CO¹³⁺ at a bond length of 2, 4pπ state: a lower bound for an excited state, by cutting at its nodes

An electron moves around two fixed nuclei on the z axis: A, of charge 8, at z = −1, and B, of charge 6, at z = 1. Its distances are a from A and b from B. In atomic units, without the constant Coulomb energy between A and B,
  H = −∇²/2 + V, with V = −8/a − 6/b.
Use the prolate spheroidal coordinates λ = (a + b)/2 and μ = (a − b)/2, and let p = λ² − μ², so that λ ≥ 1, −1 ≤ μ ≤ 1 and V = 2μ/p − 14λ/p. The eigenfunctions with angular momentum 1 about the axis can be taken to be (x + iy) times a function of λ times a function of μ. E is the energy of the one with two nodes in λ and no nodes in μ, named here by its united-atom limit. Numerically, E ≈ −3.75018 (computed). The task is to prove E ≥ −3.755 without a basis set.

With the factor x + iy taken out, 2p(H + 3.755) acts as the sum of
  L = −(λ² − 1)∂²/∂λ² − 4λ∂/∂λ + 7.51λ² − 28λ and
  M = −(1 − μ²)∂²/∂μ² + 4μ∂/∂μ + 4μ − 7.51μ².
Let F be L's eigenvalue with two nodes, and G be M's with no nodes. If −3.755 is replaced by a higher energy, F + G falls, because p > 0, and it vanishes at E. So the claim is that F + G ≥ 0. Numerically F ≈ 3.2290 and G ≈ −3.1845, so the two lower bounds can afford to lose 0.0445 between them.

To bound an eigenvalue with n nodes, cut the range at any n points. Vanishing there is n conditions, so by the min–max principle the eigenvalue is at least the lowest of the pieces' own lowest eigenvalues, for functions that vanish at the cuts. Nothing is lost if the cuts are at the true nodes. By Barta's inequality, a piece's lowest eigenvalue is at least the infimum of w = Lφ/φ, or Mφ/φ, for any smooth φ that is positive inside it. Take φ to be exp(−S) times a factor that vanishes at the cuts, with separate coefficients in S on each piece. Each round works on one variable, and first tries moving its cuts, if any are free to move. If there are none, or that wins back too little of the loss, it adds a term instead. The terms to try are drawn at random from a short list, with some constants sized from the computed mean of λ on its outermost piece. They are judged by the total over the pieces, since moving the cuts can share out a gain. Optimized values are only computed. The losses come from the printed numbers, as does the final percentage, which is rounded up.

A hydrogen-like 4p orbital with this energy has its radial nodes at r ≈ 0.504 and 1.32. At that distance from the axis in the midplane, λ = √(1 + r²), so first cut at λ = 1.1 and 1.7. With only λ in S, some piece has no bound (computed), so include ln(λ) too.
On 1 ≤ λ ≤ 1.1, with φ = (1.1 − λ) exp(−αλ − β ln(λ)),
  w = −β(λ² − 1)/λ² + 4β + (4α − 28)λ + 7.51λ² − 2β(λ² − 1)/(λ(1.1 − λ)) − 2α(λ² − 1)/(1.1 − λ) + 4λ/(1.1 − λ) − (β/λ + α)²(λ² − 1).
The best choice is α ≈ 21.4 and β ≈ −12.4, for which inf w ≈ 55.5.
On 1.1 ≤ λ ≤ 1.7, with φ = (1.7 − λ)(λ − 1.1) exp(−αλ − β ln(λ)),
  w = −β(λ² − 1)/λ² + 4β + (4α − 28)λ + 7.51λ² + 2β(2.8 − 2λ)(λ² − 1)/(λ(1.7 − λ)(λ − 1.1)) − (2 + 11.2λ − 10λ²)/((1.7 − λ)(λ − 1.1)) + 2α(2.8 − 2λ)(λ² − 1)/((1.7 − λ)(λ − 1.1)) − (β/λ + α)²(λ² − 1).
The best choice is α ≈ −13.8 and β ≈ 24.9, for which inf w ≈ −8.3.
On λ ≥ 1.7, with φ = (λ − 1.7) exp(−αλ − β ln(λ)),
  w = −β(λ² − 1)/λ² + 4β + (4α − 28)λ + 7.51λ² + 2β(λ² − 1)/(λ(λ − 1.7)) + 2α(λ² − 1)/(λ − 1.7) − 4λ/(λ − 1.7) − (β/λ + α)²(λ² − 1).
The best choice is α ≈ 2.59 and β ≈ −1.34, for which inf w ≈ −9.1.

μ needs no cut.
On −1 ≤ μ ≤ 1, with φ = exp(−αμ),
  w = −α²(1 − μ²) + (4 − 4α)μ − 7.51μ².
The best choice is α ≈ 1.000, for which inf w ≈ −7.5.

Round 1. The bounds lose 12 on F and 4.3 on G, so work on F. The lowest piece is λ ≥ 1.7. A piece's level rises as it shrinks, so adjust the cuts numerically, towards equal bounds. Rounded, the new cuts are at λ = 1.343 and 2.198, and inf w on the pieces is 2.71, 2.76 and 2.73.

Round 2. The bounds lose 0.52 on F and 4.3 on G, so work on G. The best S is about μ, for which w is −6.3, −2.6, −1.0, −2.0 and −5.2 at μ = −0.9, −0.5, 0, 0.4 and 0.8. Try another term in S:
  term | inf w
  ln(1 + μ²) | −3.57
  μ² | −3.58
  μ³ | −7.51
  μ⁴ | −4.28
Keep ln(1 + μ²), so that S = αμ + β ln(1 + μ²).

Round 3. The bounds lose 0.52 on F and 0.39 on G, so work on F. An attempt to move the cuts gains little. The piece whose bound is furthest below its own computed level is λ ≥ 2.198, where the best S is about 2.74λ − 2.67 ln(λ), for which w is 23.96, 4.38, 3.10, 8.29 and 19.54 at λ = 2.3, 2.6, 3.3, 5 and 8.4. Try another term in S:
  term | inf w on each piece
  ln(1 + λ) | 2.77, 2.77, 3.85
  λ² | 2.78, 2.77, 2.73
  1/(5 + λ) | 2.78, 2.77, 3.84
  ln(5 + λ) | 2.78, 2.77, 3.81
  1/λ | 2.77, 2.77, 3.87
On the unbounded piece, λ² or λ³ would send w to −∞, so neither is ever used there, and the last entry in such a row is just the old bound.
Keep 1/λ, which has the highest total, so that S = αλ + β ln(λ) + γ/λ.

Round 4. The bounds lose 0.46 on F and 0.39 on G, so work on F. The lowest piece is 1 ≤ λ ≤ 1.343. A piece's level rises as it shrinks, so adjust the cuts numerically, towards equal bounds. Rounded, the new cuts are at λ = 1.3368 and 2.1757, and inf w on the pieces is 3.189, 3.197 and 3.192.

Round 5. The bounds lose 0.040 on F and 0.39 on G, so work on G. The best S is about 0.999μ − 0.987 ln(1 + μ²), for which w is −3.32, −3.41, −2.97, −1.23 and −1.82 at μ = −0.9, −0.5, 0, 0.4 and 0.8. Try another term in S:
  term | inf w
  ln(2 + μ) | −3.4226
  μ⁴ | −3.3741
  ln(2 − μ) | −3.2110
  μ² | −3.3980
Keep ln(2 − μ), so that S = αμ + β ln(1 + μ²) + γ ln(2 − μ).

Round 6. The bounds lose 0.040 on F and 0.027 on G, so work on F. An attempt to move the cuts gains little. The piece whose bound is furthest below its own computed level is λ ≥ 2.1757, where the best S is about 2.37438λ + 0.74 ln(λ) + 7/λ, for which w is 21.690, 3.196, 3.218, 4.925 and 33.953 at λ = 2.2, 2.6, 3.3, 5 and 8.4. Try another term in S:
  term | inf w on each piece
  ln(1 + λ) | 3.195, 3.197, 3.229
  λ² | 3.196, 3.197, 3.192
  1/(1 + λ) | 3.197, 3.197, 3.222
Keep ln(1 + λ), which has the highest total, so that S = αλ + β ln(λ) + γ/λ + δ ln(1 + λ).

Round 7. The bounds lose 0.034 on F and 0.027 on G, so work on F. The lowest piece is 1 ≤ λ ≤ 1.3368. A piece's level rises as it shrinks, so adjust the cuts numerically, towards equal bounds. Rounded, the new cuts are at λ = 1.3366 and 2.175, and inf w on the pieces is 3.2091, 3.2103 and 3.2076.

Round 8. The bounds lose 0.021 on F and 0.027 on G, so work on G. The best S is about 2.981μ − 0.1371 ln(1 + μ²) + 3.13 ln(2 − μ), for which w is −3.209, −3.210, −3.062, −2.988 and −3.187 at μ = −0.9, −0.5, 0, 0.4 and 0.8. Try another term in S:
  term | inf w
  1/(2 + μ) | −3.2064
  ln(2 + μ) | −3.2031
  μ³ | −3.1969
  μ⁶ | −3.2110
  μ⁴ | −3.2066
Keep μ³, so that S = αμ + β ln(1 + μ²) + γ ln(2 − μ) + δμ³.

The bounds are now about 3.2076 and −3.1969, whose sum is safely positive. So it is enough to prove F ≥ 3.202 and G ≥ −3.202. On each piece, try subsets of the terms, and keep the fewest that leave room for rounding. Round their coefficients one at a time, optimizing the rest again. With these rounded coefficients, each piece's inequality is one for a polynomial on an interval, and is proved by Bernstein subdivision:
  1 ≤ λ ≤ 1.3366: φ = (1.3366 − λ) exp(−S) with S = 8.9λ + 4.06 ln(λ) − 20 ln(1 + λ) gives w ≥ 3.202
  1.3366 ≤ λ ≤ 2.175: φ = (2.175 − λ)(λ − 1.3366) exp(−S) with S = 2.7027λ − 0.886 ln(λ) − 0.3/λ gives w ≥ 3.202
  λ ≥ 2.175: φ = (λ − 2.175) exp(−S) with S = 2.738λ + 22 ln(λ) + 17.8/λ − 25 ln(1 + λ) gives w ≥ 3.202
  −1 ≤ μ ≤ 1: φ = exp(−S) with S = 3.56μ + 4.22 ln(2 − μ) − 0.025μ³ gives w ≥ −3.202
Hence F + G ≥ 0, and E ≥ −3.755, which is within 0.13% of the computed E.